Raising a lower bound a few operators at a time: two N–H σ bonds and one lone pair of chloramine with its N–H3 and N–H4 bonds stretched to 1.90 Å

Chloramine (ClH₂N, SMILES NCl), with its N–H3 and N–H4 bonds stretched from 1.02 to 1.90 Å. We keep 6 electrons in 5 delocalized RHF/def2-SVP orbitals, named by their main parts, and freeze the other 20. Filled in the mean field: 1 = s(N), 2 = σ(N–H3) − σ(N–H4), 3 = σ(N–H3) + σ(N–H4) − s(N). Empty: 4 = σ*(N–H3) + σ*(N–H4), 5 = σ*(N–H3) − σ*(N–H4).

Let a_p and b_p remove an up and a down electron from orbital p, and E_pq = a_p†a_q + b_p†b_q. Then H = Σ h_pq E_pq + ½ Σ (pq|rs) (E_pq E_rs − δ_qr E_ps) is defined by these rounded integrals, with h_pq = h_qp and (pq|rs) = (qp|rs) = (rs|pq). Any others are set to zero. That can drop small repulsion integrals, apart from their mean field, which we add to h. With that and the rounding, this H is only a model of the active space. Energies are in millihartree.
h11 = −3320, h22 = −2409, h33 = −2576, h44 = −2185, h55 = −2297, h13 = 131, h14 = −285, h25 = −592, h34 = −503
(11|11) = 675, (11|22) = 451, (11|33) = 516, (11|44) = 437, (11|55) = 479, (22|22) = 403, (22|33) = 397, (22|44) = 386, (22|55) = 416, (33|33) = 467, (33|44) = 403, (33|55) = 419, (44|44) = 417, (44|55) = 407, (55|55) = 447
(12|12) = 76, (13|13) = 96, (14|14) = 62, (15|15) = 61, (23|23) = 50, (24|24) = 72, (25|25) = 139, (34|34) = 111, (35|35) = 49, (45|45) = 98
(11|13) = −64, (11|14) = 87, (11|25) = 178, (11|34) = 152, (22|14) = 34, (22|25) = 67, (22|34) = 44, (33|13) = −43, (33|14) = 36, (33|25) = 99, (33|34) = 106, (44|13) = 20, (44|14) = 45, (44|25) = 32, (44|34) = 42, (55|13) = −16, (55|14) = 35, (55|25) = 80, (55|34) = 53
(12|15) = 54, (12|23) = 25, (12|24) = −24, (12|35) = −34, (12|45) = 47, (13|14) = 36, (13|25) = −46, (13|34) = −35, (14|25) = 43, (14|34) = 41, (15|23) = −10, (15|24) = 16, (15|35) = −6, (23|24) = −42, (23|35) = −25, (23|45) = 63, (24|35) = 54, (24|45) = −67, (25|34) = 107, (35|45) = −49

E₀ is the lowest energy of this finite-basis H for 6 electrons with total spin 0. ⟨H⟩ is linear in the moments γ_pq = ⟨E_pq⟩ and Γ(pq|rs) = ⟨E_pq E_rs⟩ − δ_qr γ_ps, the spin-free one- and two-electron reduced density matrices (RDMs). As H is real, we can take the state to be real, with γ_pq = γ_qp and Γ(pq|rs) = Γ(rs|pq) = Γ(qp|sr). Minimizing ⟨H⟩ over all values of the moments that meet a chosen set of necessary conditions is a semidefinite program, and gives a lower bound (the variational 2-RDM method, or bootstrap).

Our operators are the excitations E_pq, the triplet excitations M_pq = √6 b_p†a_q, the singlet pairs S_pq = b_q a_p + b_p a_q, the triplet pairs T_pq = √6 a_q a_p, the hole pairs S† and T†, and c_p = √2 a_p and c†. The square roots only clear fractions. Averaging a state over all directions of its spin leaves γ and Γ unchanged, so we always do so, for trial states too. Then γ and Γ determine the averages of our operators' products. Normal ordering gives
⟨E_pq†E_rs⟩ = δ_pr γ_qs + Γ(qp|rs)
⟨M_pq†M_rs⟩ = 3δ_pr γ_qs − Γ(qp|rs) − 2Γ(qs|rp)
⟨S_pq†S_rs⟩ = Γ(pr|qs) + Γ(ps|qr)
⟨T_pq†T_rs⟩ = Γ(pr|qs) − Γ(ps|qr)
For holes, add 2δ_pq w_rs + 2δ_rs w_pq − δ_ps w_rq − δ_rq w_ps to each Γ(pq|rs), where w = δ − γ.

The N-representability conditions that we impose are:
- Sum rules, two for the number of electrons and one for the total spin: Σ γ_pp = 6, Σ_r Γ(pq|rr) = 5γ_pq and Σ_r Γ(pr|rq) = −γ_pq.
- Box bounds: 0 ≤ γ_pp ≤ 2, 0 ≤ Γ(pp|qq) ≤ 4, and any other γ is within ±1 and Γ within ±2.
- ⟨A†A⟩ ≥ 0 for each single operator A above.
- The square O†O has ⟨O†O⟩ ≥ 0 for every real combination O of the operators in a chosen basis, so that their moment matrix ⟨A†B⟩ is positive semidefinite. It has a block for each type of operator, and the constant 1 counts as type E. Complete blocks give the P (S, T), Q (S†, T†) and G (E, M) conditions.

This H is small enough to diagonalize, so we do that first. To make a trial state, we take the main kets of the exact lowest state, and optimize and round their amplitudes. This trial state, which we don't normalize, gives an upper bound. In its kets, pq creates the singlet pair a_p†b_q† + a_q†b_p†, and pp creates a_p†b_p†.
ψ = 100|11 22 33⟩ − 25|11 22 44⟩ − 23|11 33 55⟩ + 18|11 23 45⟩ − 14|11 33 44⟩ + 14|11 44 55⟩ − 10|11 22 55⟩ − 9|11 22 34⟩ + 5|13 22 44⟩ + 3|11 34 55⟩ + 3|12 33 45⟩ − 3|13 44 55⟩ − 3|22 33 44⟩ − 3|22 33 55⟩ + 2|14 22 33⟩
Its energy is U ≈ −10196.731, and its correlation energy, counted from its first ket, is 144. The orbitals hold 1.99, 1.76, 1.74, 0.28 and 0.23 electrons. By the gap we mean U minus the lower bound, and by a gain or loss a rise or fall of the lower bound. We also solve with complete blocks beforehand, and use that bound and E₀ to judge our progress and decide when to stop.

We start with the operators that come nearest to annihilating ψ, those whose ⟨A†A⟩ in ψ is under 0.3 times its average over all states with this number and spin:
Block E: E12, E13, E14, E15, E24, E25, E34, E35, E44, E55
Block M: all but M21, M25, M31, M34, M41, M42, M43, M51, M52 and M53
Block S: S15, S24, S25, S34, S35, S44, S45, S55
Block S†: S11†, S12†, S13†, S14†, S15†, S25†, S34†
Block T: T24, T25, T34, T35, T45
Block T†: T12†, T13†, T14†, T15†, T23†
Block c: c4, c5
Block c†: c1†
The bound is then −13077.

At each step we look for single operators or small groups that would rule out the current minimizer, and shortlist them, mainly by cheap estimates that use ψ. We try each candidate by solving again, and keep the one that raises the bound most per operator. Those that we show or work through are picked afterwards: the winner, and a sample that favours large gains and violations. Choices are made before rounding, and ties or very near ties are broken arbitrarily. Gains, losses and computed bounds follow from the rounded gaps, so a very small gain or loss shows as zero. Moments, matrix entries, weights and other diagnostics are each rounded from unrounded values, so they can disagree in the last digits, or show as zero when small. Numbers are computed in floating point unless they are called proved. Proved bounds are rounded outwards, and the windows between them come from the printed numbers, as do percentages. By the minimizer we mean the optimal moments, taken near their analytic centre if they aren't unique.

In tables, O combines the new operators, and perhaps some already in the basis, so that its square has a negative average at the minimizer.

Steps 1 to 3, showing only what we keep:
step | gap | add | O | ⟨O†O⟩ | in ψ | gain
1 | 2880 | E52 | E52 + 0.7 E25 + 0.7 E34 | −5.2 | 1.0 | 817
2 | 2063 | S22†, S33†, S44† | S44† + 0.8 S22† + 0.8 S33† | −14 | 1.7 | 1113
3 | 950 | S23 | S23 + S45 | −6.1 | 0.72 | 345

The dual solution is a certificate: it writes ⟨H⟩ as the bound plus nonnegative terms, such as weighted squares. A term's slack is its value in ψ, so the slacks add up to the gap and show where the bound, or ψ, falls short. In a tight certificate, an operator's square can therefore have a large weight only if the operator nearly annihilates ψ. A certificate's split into squares isn't unique, so squares that we quote in different places can come from different splits.

Step 4. The gap is 605. We try 47 candidates.
The off-diagonal moments that lower the minimizer's energy most, relative to ψ, are Γ(11|25) = −1.23 (0.03 in ψ; coefficient 356 in ⟨H⟩, counting every term with this moment), Γ(11|34) = −1.13 (−0.21 in ψ; coefficient 304 in ⟨H⟩) and Γ(25|33) = −1.12 (0.01 in ψ; coefficient 198 in ⟨H⟩).
As a check, we then solve for each operator not yet in block E, with these gains: the constant → 23; E11 → 23; E21 → 20; E22 → 18; E23 → 30; E31 → 15; E32 → 2; E33 → 43; E41 → 4; E42 → 56; E43 → 32; E45 → 76; E51 → 162; E53 → 106; E54 → 23.
And for each not yet in block M: M21 → 48; M25 → 63; M31 → 4; M34 → 38; M41 → 0; M42 → 115; M43 → 57; M51 → 185; M52 → 87; M53 → 149.
And for each not yet in block S: S11 → 99; S12 → 103; S13 → 23; S14 → 2; S22 → 33; S33 → 125.
And for each not yet in block S†: S23† → 6; S24† → 38; S35† → 5; S45† → 88; S55† → 347.
And for each not yet in block T: T12 → 2; T13 → 14; T14 → 11; T15 → 15; T23 → 1.
The best of these is also the best of our candidates. We keep S55†. The new certificate has S55† in the square of S22† − 0.78 S34† + 0.7 S55† + 0.55 S33† + …, with weight 32, and its cross terms with S55† supply all of the coefficient 49 of Γ(35|35) in ⟨H⟩.

Step 5. The gap is 258.2. We try 50 candidates.
Off the diagonal, the energy is lowered most by Γ(11|34) = −0.78 (−0.21 in ψ; coefficient 304 in ⟨H⟩), Γ(33|34) = −0.71 (−0.15 in ψ; coefficient 212 in ⟨H⟩), Γ(25|34) = −0.85 (−0.31 in ψ; coefficient 214 in ⟨H⟩) and Γ(14|33) = −1.02 (0.07 in ψ; coefficient 72 in ⟨H⟩).
As a check, we then solve for each operator not yet in block E, with these gains: the constant → 8.3; E11 → 7.5; E21 → 12.7; E22 → 8.0; E23 → 13.5; E31 → 15.2; E32 → 2.3; E33 → 28.2; E41 → 3.4; E42 → 60.2; E43 → 43.6; E45 → 27.8; E51 → 44.6; E53 → 4.7; E54 → 7.8.
And for each not yet in block M: M21 → 28.6; M25 → 29.1; M31 → 1.6; M34 → 24.2; M41 → 1.3; M42 → 93.3; M43 → 31.7; M51 → 33.8; M52 → 73.1; M53 → 14.7.
And for each not yet in block S: S11 → 0.3; S12 → 90.7; S13 → 0.0; S14 → 0.0; S22 → 1.6; S33 → 9.8.
And for each not yet in block S†: S23† → 6.9; S24† → 29.4; S35† → 4.5; S45† → 74.1.
And for each not yet in block T: T12 → 0.1; T13 → 7.4; T14 → 2.9; T15 → 2.7; T23 → 0.5.
And for each not yet in block T†: T24† → 35.2; T25† → 19.8; T34† → 11.6; T35† → 1.0; T45† → 22.0.
The best of these is also the best of our candidates. We keep M42.

Step 6. The gap is 164.9. We try 49 candidates, and show 7.
Slack in each block or other part of the certificate, leaving out any that rounds to zero: single operators 12, E 36, M 53, S 14, S† 44, T 5, T† 1.
(a) The minimizer has Γ(25|34) = −0.78 (−0.31 in ψ; coefficient 214 in ⟨H⟩) and Γ(33|34) = −0.51 (−0.15 in ψ; coefficient 212 in ⟨H⟩). For A = E34, B = E52 and C = E33,
⟨A†A⟩ = γ44 + Γ(34|43) = 0.49
⟨A†B⟩ = Γ(25|34) = −0.78, ⟨B†B⟩ = γ22 + Γ(25|52) = 1.59
⟨A†C⟩ = γ34 + Γ(33|34) = −0.76, ⟨B†C⟩ = Γ(25|33) = −0.40, ⟨C†C⟩ = γ33 + Γ(33|33) = 2.54
So O = A + 0.5B + 0.4C has ⟨O†O⟩ = −0.25, against 0.66 in ψ.
Adding E33 gains 18.3.
(b) The minimizer has Γ(25|34) = −0.78 (−0.31 in ψ; coefficient 214 in ⟨H⟩) and Γ(34|34) = −0.83 (−0.43 in ψ; coefficient 111 in ⟨H⟩). For A = E34, B = E25, C = E43 and D = E52,
⟨A†A⟩ = γ44 + Γ(34|43) = 0.49
⟨A†B⟩ = Γ(25|43) = 0.01, ⟨B†B⟩ = γ55 + Γ(25|52) = 0.34
⟨A†C⟩ = Γ(34|34) = −0.83, ⟨B†C⟩ = Γ(25|34) = −0.78, ⟨C†C⟩ = γ33 + Γ(34|43) = 1.28
⟨A†D⟩ = Γ(25|34) = −0.78, ⟨B†D⟩ = Γ(25|25) = −0.29, ⟨C†D⟩ = Γ(25|43) = 0.01, ⟨D†D⟩ = γ22 + Γ(25|52) = 1.59
So O = A + 0.9B + 0.8C + 0.5D has ⟨O†O⟩ = −1.5, against 0.36 in ψ.
Adding E43 gains 45.8.
Gains from other candidates: E33 and E43 → 59.3; M25 → 17.4; M43 → 19.3; S24† → 17.8; T45† → 2.3.
We keep E43. To see why E34 and E43 go together, note that E34|11 22 44⟩ = E43|11 22 33⟩. These kets have amplitudes −25 and 100 in ψ, so they cancel in E34 + 0.25 E43. Its square averages to 0.10 in ψ, against 0.21 for E34 alone. The new certificate has E43 in the square of E34 + 0.88 E25 − 0.58 E13 + 0.46 E43 + …, with weight 48, and its cross terms with E43 supply 45 of the coefficient 111 of Γ(34|34) in ⟨H⟩.

Step 7. The gap is 119.1. We try 47 candidates.
Slack by part: single operators 3, E 15, M 51, S 16, S† 31, T 2, T† 1.
Terms with most slack, taking at most one from each block: the square of S22† − 0.92 S34† + 0.75 S44† + 0.63 S11† + … with weight 30 has 25; the square of M22 + 0.74 M55 + 0.49 M44 + 0.23 M33 + … with weight 79 has 17; the square of E14 + 0.97 E34 − 0.89 E13 + 0.66 E52 + … with weight 30 has 11.
As a check, we then solve for each operator not yet in block E, with these gains: the constant → 7.6; E11 → 7.4; E21 → 7.1; E22 → 2.1; E23 → 7.6; E31 → 1.2; E32 → 0.0; E33 → 13.5; E41 → 3.8; E42 → 0.3; E45 → 20.2; E51 → 0.4; E53 → 3.9; E54 → 5.9.
And for each not yet in block M: M21 → 6.1; M25 → 15.0; M31 → 0.6; M34 → 16.8; M41 → 1.1; M43 → 14.4; M51 → 2.3; M52 → 1.8; M53 → 4.2.
And for each not yet in block S: S11 → 0.3; S12 → 4.4; S13 → 0.3; S14 → 0.9; S22 → 1.0; S33 → 4.0.
And for each not yet in block S†: S23† → 1.2; S24† → 9.1; S35† → 1.7; S45† → 6.2.
And for each not yet in block T: T12 → 0.0; T13 → 0.0; T14 → 0.1; T15 → 3.2; T23 → 0.2.
And for each not yet in block T†: T24† → 19.3; T25† → 9.3; T34† → 0.1; T35† → 0.4; T45† → 0.0.
The best of these is also the best of our candidates. We keep E45.

Step 8. The gap is 98.9. We try 47 candidates, and show 14.
(a) The minimizer has Γ(33|34) = −0.53 (−0.15 in ψ; coefficient 212 in ⟨H⟩), Γ(33|44) = 0.51 (0.19 in ψ), γ33 = 1.67, γ34 = −0.32, γ44 = 0.34, Γ(33|33) = 1.60 and Γ(34|43) = −0.12. For O = M34 − 0.9 M33,
⟨O†O⟩ = [3γ44 − 2Γ(33|44) − Γ(34|43)] + 0.81[3γ33 − 3Γ(33|33)] − 1.8[3γ34 − 3Γ(33|34)] = 0.12 + 0.17 − 1.13 = −0.84, against 0.60 in ψ.
Adding M34 gains 10.1.
(b) The minimizer has Γ(23|42) = 0.43 (0.10 in ψ; coefficient −84 in ⟨H⟩) and γ34 = −0.32 (−0.11 in ψ; coefficient −1006 in ⟨H⟩). For A = S23†, B = S24† and C = S45†,
⟨A†A⟩ = 2 − γ22 − γ33 + Γ(22|33) + Γ(23|32) = 0
⟨A†B⟩ = −γ34 + Γ(22|34) + Γ(23|42) = 0.35, ⟨B†B⟩ = 2 − γ22 − γ44 + Γ(22|44) + Γ(24|42) = 0
⟨A†C⟩ = Γ(24|35) + Γ(25|34) = −0.78, ⟨B†C⟩ = −γ25 + Γ(24|45) + Γ(25|44) = 0.07, ⟨C†C⟩ = 2 − γ44 − γ55 + Γ(44|55) + Γ(45|54) = 1.74
So O = A − 0.7B + 0.4C has ⟨O†O⟩ = −0.87, against 0.042 in ψ.
Adding S23†, S24† and S45† gains 45.2, and separately they gain 0.3, 1.8 and 4.1.
Gains from other candidates: E21 → 5.0; E22 → 2.5; E33 → 11.9; M34, M43 and M52 → 19.9; M43 → 7.7; M53 → 4.4; S23† → 0.3; S24† → 1.8; S35† → 2.0; T24† → 6.3; T35† → 3.1; T45† → 1.1.
We keep S23†, S24† and S45†. Note that S23†|11 23 45⟩ = −2 S45†|11 22 33⟩. These kets have amplitudes 18 and 100 in ψ, so they cancel in S23† + 0.36 S45†. Its square averages to 0.0033 in ψ, against 0.23 for S23† alone. The new certificate has S45† in the square of S23† + 0.37 S12† − 0.35 S24† + 0.35 S45† + …, with weight 89, and its cross terms with S45† supply 62 of the coefficient 108 of Γ(24|35) in ⟨H⟩.

Step 9. The gap is 53.7. We try 43 candidates, and show 9.
Terms with most slack: the square of M45 − 0.92 M54 − 0.83 M35 + 0.71 M24 + … with weight 8.5 has 12; the square of E25 − 0.67 E13 + 0.64 E34 + 0.62 E14 + … with weight 66 has 10; the square of S11† + 0.77 S22† − 0.56 S34† + 0.56 S44† + … with weight 36 has 8.
The minimizer has Γ(11|34) = −0.32 (−0.21 in ψ; coefficient 304 in ⟨H⟩) and Γ(12|24) = 0.08 (−0.04 in ψ; coefficient −48 in ⟨H⟩). For A = M13, B = M14, C = M22 and D = M31,
⟨A†A⟩ = 3γ33 − 2Γ(11|33) − Γ(13|31) = 0.083
⟨A†B⟩ = 3γ34 − 2Γ(11|34) − Γ(13|41) = 0.034, ⟨B†B⟩ = 3γ44 − 2Γ(11|44) − Γ(14|41) = 0.083
⟨A†C⟩ = −2Γ(12|23) − Γ(13|22) = −0.019, ⟨B†C⟩ = −2Γ(12|24) − Γ(14|22) = −0.124, ⟨C†C⟩ = 3γ22 − 3Γ(22|22) = 0.26
⟨A†D⟩ = −3Γ(13|13) = −0.204, ⟨B†D⟩ = −3Γ(13|14) = 0.075, ⟨C†D⟩ = −2Γ(12|23) − Γ(13|22) = −0.02, ⟨D†D⟩ = 3γ11 − 2Γ(11|33) − Γ(13|31) = 0.71
So O = A − B − 0.4C + 0.4D has ⟨O†O⟩ = −0.048, against 0.23 in ψ.
Adding M31 gains 0.1.
Other candidates:
add | O | ⟨O†O⟩ | in ψ | gain
E23 | E15 + 0.7 E23 | −0.30 | 0.16 | 7.0
E31 | E25 − 0.4 E31 + 0.4 E52 + 0.2 E43 − 0.2 E44 | −0.019 | 0.11 | 0.3
E32 | E15 + 0.7 E32 | −0.31 | 0.16 | 3.8
E54 | E12 + 0.5 E54 + 0.4 E45 | −0.10 | 0.13 | 6.4
M43 | M14 − 0.5 M44 + 0.3 M22 − 0.2 M43 | −0.12 | 0.16 | 1.1
S22 | S25 − S55 − 0.8 S44 − 0.6 S22 | −0.65 | 0.55 | 7.9
T23 | T24 + 0.9 T35 + 0.2 T23 | −0.15 | 0.15 | 1.0
T25† | T13† − 0.9 T25† | −1.1 | 0.19 | 8.7
We keep T25†.

Step 10. The gap is 45.0. We try 42 candidates, and show 11.
Slack by part: E 12.4, M 11.3, S 7.6, S† 10.8, T 0.9, T† 2.0.
(a) The minimizer has Γ(44|44) = 0.29 (0.17 in ψ) and Γ(55|55) = 0.26 (0.13 in ψ). For A = M44, B = M55 and C = M43,
⟨A†A⟩ = 3γ44 − 3Γ(44|44) = 0.162
⟨A†B⟩ = −Γ(44|55) − 2Γ(45|54) = −0.147, ⟨B†B⟩ = 3γ55 − 3Γ(55|55) = 0.161
⟨A†C⟩ = 3γ34 − 3Γ(34|44) = −0.61, ⟨B†C⟩ = −Γ(34|55) − 2Γ(35|54) = 0.02, ⟨C†C⟩ = 3γ33 − 2Γ(33|44) − Γ(34|43) = 4.83
So O = A + 0.8B + 0.1C has ⟨O†O⟩ = −0.041, against 0.016 in ψ.
Adding M43 gains 1.5.
(b) The minimizer has Γ(45|45) = −0.13 (0.09 in ψ; coefficient 98 in ⟨H⟩) and Γ(25|25) = −0.59 (−0.41 in ψ; coefficient 139 in ⟨H⟩). For A = S55, B = S25, C = S44 and D = S22,
⟨A†A⟩ = 2Γ(55|55) = 0.51
⟨A†B⟩ = 2Γ(25|55) = −0.07, ⟨B†B⟩ = Γ(22|55) + Γ(25|52) = 0.11
⟨A†C⟩ = 2Γ(45|45) = −0.25, ⟨B†C⟩ = 2Γ(24|54) = 0.16, ⟨C†C⟩ = 2Γ(44|44) = 0.58
⟨A†D⟩ = 2Γ(25|25) = −1.19, ⟨B†D⟩ = 2Γ(22|25) = 0.44, ⟨C†D⟩ = 2Γ(24|24) = −0.25, ⟨D†D⟩ = 2Γ(22|22) = 3.22
So O = A − 0.9B + 0.7C + 0.5D has ⟨O†O⟩ = −0.50, against 0.39 in ψ.
Adding S22 gains 6.9.
Gains from other candidates: E31 → 0.4; E32 → 2.3; E41 → 2.7; E54 → 3.3; M25 and M34 → 2.2; S14 → 1.1; S35† → 1.5; T14 → 0.0; T24† → 0.9.
We keep S22, which takes a singlet pair from σ(N–H3) − σ(N–H4). Note that S55|11 33 55⟩ = S22|11 22 33⟩. These kets have amplitudes −23 and 100 in ψ, so they cancel in S55 + 0.23 S22. Its square averages to 0.058 in ψ, against 0.26 for S55 alone. The new certificate has S22 in the square of S34 − 0.8 S55 − 0.71 S44 − 0.27 S22 + …, with weight 24, and its cross terms with S22 supply 18 of the coefficient 72 of Γ(24|24) in ⟨H⟩.

Step 11. The gap is 38.1. We try 42 candidates, and show 10.
Terms with most slack: the square of E25 − 0.9 E13 + 0.87 E14 + 0.77 E34 + … with weight 52 has 7; the square of M45 + 0.78 M24 + 0.6 M12 − 0.54 M54 + … with weight 5.3 has 5; the square of S11† + 0.7 S33† + 0.49 S22† + 0.44 S44† + … with weight 51 has 5.
Off the diagonal, the energy is lowered most by Γ(11|34) = −0.30 (−0.21 in ψ; coefficient 304 in ⟨H⟩), Γ(45|45) = −0.10 (0.09 in ψ; coefficient 98 in ⟨H⟩), Γ(11|25) = −0.02 (0.03 in ψ; coefficient 356 in ⟨H⟩) and Γ(25|25) = −0.55 (−0.41 in ψ; coefficient 139 in ⟨H⟩).
add | O | ⟨O†O⟩ | in ψ | gain
1 | E34 + 0.3 E43 + 0.2 E52 − 0.1 E44 + 0.2 | −0.025 | 0.033 | 1.0
E31 | E25 − 0.8 E34 + 0.7 E13 − 0.7 E31 | −0.15 | 0.20 | 0.9
E32 | E15 + E32 + 0.9 E45 | −0.64 | 0.079 | 3.9
E41 | E14 + 0.6 E25 + 0.3 E52 + 0.2 E41 + 0.2 E43 | −0.039 | 0.084 | 3.6
M41 | M14 + 0.4 M22 − 0.1 M41 | −0.051 | 0.10 | 0.5
S33 | S55 + 0.9 S44 + 0.4 S33 + 0.3 S22 | −0.28 | 0.058 | 3.0
S35† | S24† − 0.9 S23† + 0.9 S35† − 0.4 S45† | −0.28 | 0.013 | 4.3
T12, T15 | T24 + T35 + 0.3 T15 − 0.1 T12 | −0.12 | 0.17 | 0.8
T14 | T34 + 0.7 T25 + 0.3 T14 | −0.050 | 0.093 | 0.1
T24†, T35† | T12† − 0.8 T24† − 0.8 T35† | −1.0 | 0.05 | 3.4
We keep S35†. The new certificate has S35† in the square of S24† + 0.76 S35† − 0.63 S23† − 0.53 S15† + …, with weight 30, and its cross terms with S35† supply 45 of the coefficient 126 of Γ(23|45) in ⟨H⟩.

Step 12. The gap is 33.8. We try 40 candidates, and show 10.
add | O | ⟨O†O⟩ | in ψ | gain
1 | E34 + 0.3 E43 − 0.2 E44 + 0.2 E52 + 0.2 | −0.016 | 0.031 | 0.3
E22 | E34 + 0.3 E43 + 0.17 E52 − 0.12 E44 + 0.09 E22 | −0.0080 | 0.031 | 0.2
E32 | E15 + E32 + 0.9 E45 | −0.49 | 0.079 | 5.0
M41 | M14 − 0.4 M33 − 0.1 M41 | −0.056 | 0.086 | 0.9
S14 | S34 + 0.8 S25 − 0.6 S44 − 0.5 S55 + 0.3 S14 − 0.2 S22 | −0.030 | 0.075 | 0.7
S33 | S55 + 0.9 S44 + 0.4 S33 + 0.2 S22 | −0.33 | 0.13 | 3.7
T14 | T34 + 0.8 T25 + 0.3 T14 | −0.065 | 0.083 | 0.1
T24†, T35† | T12† − 0.8 T24† − 0.8 T35† | −0.90 | 0.046 | 4.0
T24†, T35†, T45† | T12† − 0.9 T35† − 0.8 T24† + 0.1 T45† | −1.1 | 0.04 | 5.2
T34† | T25† + 0.9 T34† + 0.7 T14† | −0.23 | 0.045 | 1.3
We keep E32.

Step 13. The gap is 28.84. We try 40 candidates, and show 12.
(a) The minimizer has Γ(14|14) = −0.19 (−0.05 in ψ; coefficient 62 in ⟨H⟩) and Γ(11|34) = −0.26 (−0.21 in ψ; coefficient 304 in ⟨H⟩). For A = M14, B = M13 and C = M41,
⟨A†A⟩ = 3γ44 − 2Γ(11|44) − Γ(14|41) = 0.0701
⟨A†B⟩ = 3γ34 − 2Γ(11|34) − Γ(13|41) = 0.0277, ⟨B†B⟩ = 3γ33 − 2Γ(11|33) − Γ(13|31) = 0.053
⟨A†C⟩ = −3Γ(14|14) = 0.563, ⟨B†C⟩ = −3Γ(13|14) = 0.033, ⟨C†C⟩ = 3γ11 − 2Γ(11|44) − Γ(14|41) = 5.06
So O = A − 0.4B − 0.1C has ⟨O†O⟩ = −0.0029, against 0.055 in ψ.
Adding M41 gains 0.06.
(b) The minimizer has Γ(14|25) = −0.22 (−0.05 in ψ; coefficient 86 in ⟨H⟩) and Γ(14|14) = −0.19 (−0.05 in ψ; coefficient 62 in ⟨H⟩). For A = E14, B = E41, C = E43 and D = E52,
⟨A†A⟩ = γ44 + Γ(14|41) = 0.0487
⟨A†B⟩ = Γ(14|14) = −0.188, ⟨B†B⟩ = γ11 + Γ(14|41) = 1.71
⟨A†C⟩ = Γ(14|34) = −0.154, ⟨B†C⟩ = γ13 + Γ(14|43) = 0.02, ⟨C†C⟩ = γ33 + Γ(34|43) = 1.65
⟨A†D⟩ = Γ(14|25) = −0.225, ⟨B†D⟩ = Γ(14|52) = 0.08, ⟨C†D⟩ = Γ(25|43) = 0.17, ⟨D†D⟩ = γ22 + Γ(25|52) = 1.65
So O = A + 0.1B + 0.1C + 0.1D has ⟨O†O⟩ = −0.0092, against 0.026 in ψ.
Adding E41 gains 4.44.
Gains from other candidates: E22 → 0.26; E54 → 3.67; M34 → 1.41; S13 → 0.38; S33 → 2.26; T14 → 0.23; T23 → 0.08; T24† → 1.59; T34† → 1.78; T35† → 0.44.
We keep E41.

Step 14. The gap is 24.40. We try 38 candidates.
Slack by part: E 6.9, M 2.4, S 6.6, S† 6.3, T 0.7, T† 1.5.
Terms with most slack: the square of S34 + 0.98 S25 − 0.85 S55 − 0.78 S44 + … with weight 27 has 5; the square of E25 + 0.97 E34 + 0.67 E14 − 0.66 E13 + … with weight 53 has 3.6.
Off the diagonal, the energy is lowered most by Γ(11|34) = −0.27 (−0.21 in ψ; coefficient 304 in ⟨H⟩), Γ(25|25) = −0.54 (−0.41 in ψ; coefficient 139 in ⟨H⟩), Γ(45|45) = −0.05 (0.09 in ψ; coefficient 98 in ⟨H⟩) and Γ(34|34) = −0.53 (−0.43 in ψ; coefficient 111 in ⟨H⟩).
As a check, we then solve for each operator not yet in block E, with these gains: the constant → 0.76; E11 → 0.97; E21 → 0.16; E22 → 0.37; E23 → 1.04; E31 → 0.33; E33 → 0.94; E42 → 0.17; E51 → 0.19; E53 → 0.76; E54 → 3.23.
And for each not yet in block M: M21 → 0.02; M25 → 0.01; M31 → 0.43; M34 → 1.35; M41 → 0.05; M43 → 1.20; M51 → 0.04; M52 → 0.01; M53 → 0.22.
And for each not yet in block S: S11 → 0.36; S12 → 0.80; S13 → 0.28; S14 → 0.25; S33 → 2.50.
And for each not yet in block T: T12 → 0.02; T13 → 0.01; T14 → 0.28; T15 → 0.11; T23 → 0.10.
And for each not yet in block T†: T24† → 0.60; T34† → 1.52; T35† → 0.28; T45† → 0.10.
The best of these is also the best of our candidates. We keep E54.

Step 15. The gap is 21.17. We try 30 candidates, and show 9.
add | O | ⟨O†O⟩ | in ψ | gain
E23 | E45 + E54 + 0.9 E23 + 0.9 E32 | −0.13 | 0.049 | 1.43
E33 | E34 + 0.3 E43 + 0.24 E52 + 0.13 E33 | −0.017 | 0.047 | 1.18
E51 | E15 + 0.4 E32 + 0.4 E45 + 0.2 E54 + 0.06 E51 | −0.0060 | 0.022 | 0.16
M34 | M44 + 0.9 M55 + 0.4 M34 | −0.084 | 0.038 | 0.90
M43 | M44 + 0.8 M55 + 0.1 M43 | −0.075 | 0.016 | 1.21
M51 | M15 + 0.4 M23 + 0.4 M32 + 0.3 M45 − 0.1 M42 − 0.06 M51 | −0.0041 | 0.066 | 0.14
S12 | S45 − 0.6 S35 − 0.5 S24 + 0.3 S23 − 0.2 S15 + 0.1 S12 | −0.012 | 0.015 | 0.67
S33 | S55 + 0.8 S44 + 0.3 S22 + 0.3 S33 | −0.17 | 0.033 | 1.19
T34† | T25† − 0.9 T13† + 0.9 T34† | −0.21 | 0.043 | 0.35
We keep E23.

Step 16. The gap is 19.74. We try 31 candidates, and show 11.
(a) The minimizer has Γ(45|45) = −0.008 (0.09 in ψ; coefficient 98 in ⟨H⟩), Γ(25|25) = −0.52 (−0.41 in ψ; coefficient 139 in ⟨H⟩), Γ(34|34) = −0.53 (−0.43 in ψ; coefficient 111 in ⟨H⟩), Γ(22|22) = 1.68, Γ(23|23) = 0.08, Γ(24|24) = −0.09, Γ(33|33) = 1.65, Γ(35|35) = −0.15, Γ(44|44) = 0.21 and Γ(55|55) = 0.174. For O = S55 + 0.8 S44 + 0.3 S22 + 0.3 S33,
⟨O†O⟩ = 2Γ(55|55) + 1.28Γ(44|44) + 0.18Γ(22|22) + 0.18Γ(33|33) + 3.2Γ(45|45) + 1.2Γ(25|25) + 1.2Γ(35|35) + 0.96Γ(24|24) + 0.96Γ(34|34) + 0.36Γ(23|23) = 1.216 (diagonal) − 1.396 (cross terms) = −0.180, against 0.033 in ψ.
Adding S33 gains 1.42.
(b) The minimizer has Γ(11|33) = 3.44 (3.47 in ψ) and Γ(14|33) = 0.040 (0.067 in ψ; coefficient 72 in ⟨H⟩). For A = T13†, B = T25† and C = T34†,
⟨A†A⟩ = 6 − 3γ11 − 3γ33 + Γ(11|33) − Γ(13|31) = 0.016
⟨A†B⟩ = Γ(12|35) − Γ(15|32) = 0.023, ⟨B†B⟩ = 6 − 3γ22 − 3γ55 + Γ(22|55) − Γ(25|52) = 0.037
⟨A†C⟩ = 3γ14 + Γ(13|34) − Γ(14|33) = 0.026, ⟨B†C⟩ = Γ(23|54) − Γ(24|53) = 0.002, ⟨C†C⟩ = 6 − 3γ33 − 3γ44 + Γ(33|44) − Γ(34|43) = 0.043
So O = A − 0.5B − 0.5C has ⟨O†O⟩ = −0.012, against 0.010 in ψ.
Adding T34† gains 0.01.
Gains from other candidates: the constant → 1.14; E33 → 1.13; E42 → 1.23; E42 and E53 → 2.53; E53 → 0.51; M43 → 1.28; S11 → 0.36; S14 → 0.42; T24†, T35† and T45† → 0.04.
We keep S33. Note that S44|11 22 44⟩ = S33|11 22 33⟩. These kets have amplitudes −25 and 100 in ψ, so they cancel in S44 + 0.25 S33. Its square averages to 0.11 in ψ, against 0.33 for S44 alone. The new certificate has S33 in the square of S25 − 0.96 S44 − 0.79 S55 − 0.24 S33 + …, with weight 16, and its cross terms with S33 supply 12 of the coefficient 49 of Γ(35|35) in ⟨H⟩.

With 20 operators added, the bound is −10215.05 and the gap is 18.32. We stop here to keep the program small.

Gains from completing one block: E → 8.47; M → 3.58; S → 1.71; T → 0.00; T† → 0.59.
Completing every block, which gives all of P, Q and G, would leave a gap of 5.86. Adding the T1 and T2 conditions as well, ⟨O†O + OO†⟩ ≥ 0 for every cubic O, would leave 1.149.

To see which of the first 15 choices still matter, we take each out of the final basis in turn:
operators | gain when added | loss if removed now
E52 | 817 | 46.0
S22†, S33†, S44† | 1113 | 395
S23 | 345 | 7.72
S55† | 347 | 154.1
M42 | 93.3 | 0.38
E43 | 45.8 | 42.9
E45 | 20.2 | 11.07
S23†, S24†, S45† | 45.2 | 44.2
T25† | 8.7 | 0.45
S22 | 6.9 | 10.82
S35† | 4.3 | 3.52
E32 | 5.0 | 1.92
E41 | 4.44 | 3.62
E54 | 3.23 | 2.37
E23 | 1.43 | 1.66

Call an orbital full if it holds over 1.5 electrons in ψ, empty if under 0.5, and otherwise half-full. This is what the bound loses when a whole class of operators is taken out of the basis, leaving aside the constant and any linear operators:
block | takes electrons from | puts them into | operators | loss
E | full | full | 4 | 50.3
E | empty | full | 6 | 295
E | full | empty | 3 | 261.7
E | empty | empty | 4 | 29.7
M | full | full | 7 | 2.61
M | empty | full | 4 | 1.40
M | full | empty | 1 | 0.38
M | empty | empty | 4 | 1.78
S | empty, full | – | 5 | 36.5
S | full, full | – | 3 | 28.5
S | empty, empty | – | 3 | 44.2
S† | – | full, full | 6 | 869
S† | – | empty, full | 6 | 347
S† | – | empty, empty | 3 | 225.7
T | empty, full | – | 4 | 0.00
T | empty, empty | – | 1 | 0.00
T† | – | full, full | 3 | 0.92
T† | – | empty, full | 3 | 0.97

Every eigenstate is also stationary, with ⟨[H, E_pq]⟩ = 0, which is linear in the same moments.
This is what the most violated of these conditions would have gained at step 3, where the gap was 950 and our choice gained 345:
condition | value at the minimizer | gain
⟨[H, E13]⟩ = 0 | 230 | 27
⟨[H, E14]⟩ = 0 | −144 | 6
⟨[H, E25]⟩ = 0 | 133 | 1
⟨[H, E34]⟩ = 0 | −30 | 0
Imposing them for all p and q gains 42 at that step, 1.23 with the final basis, and 0.00 with complete blocks.

The sum-of-squares certificate for the conditions that we chose, rounded to rational numbers and verified in exact arithmetic, proves E₀ ≥ −10215.06. These are some of its main squares:
weight | operator | slack
83 | S23† − 0.48 S24† + 0.42 S45† + 0.25 S12† + … | 0.6
68 | S45 − 0.65 S35 − 0.58 S24 + 0.28 S23 + … | 1.5
44 | E25 + 0.89 E34 + 0.56 E14 + 0.49 E52 + … | 2.1
35 | S25† + 0.88 S34† − 0.67 S22† + 0.47 S14† + … | 0.8
31 | M44 + M55 + 0.51 M33 − 0.47 M13 + … | 0.4
27 | S25 − 0.83 S55 + 0.8 S34 − 0.76 S44 + … | 1.6
Note that S45|11 23 45⟩ = −2 S23|11 22 33⟩. These kets have amplitudes 18 and 100 in ψ, so they cancel in S45 + 0.36 S23. Its square averages to 0.011 in ψ, against 0.23 for S45 alone.

With the trial state, we have proved −10215.06 ≤ E₀ ≤ −10196.73, a window of 18.33, or 13% of ψ's correlation energy. Our earlier diagonalization gave E₀ ≈ −10197.57, so the lower bound is off by 17.49 and the upper by 0.84.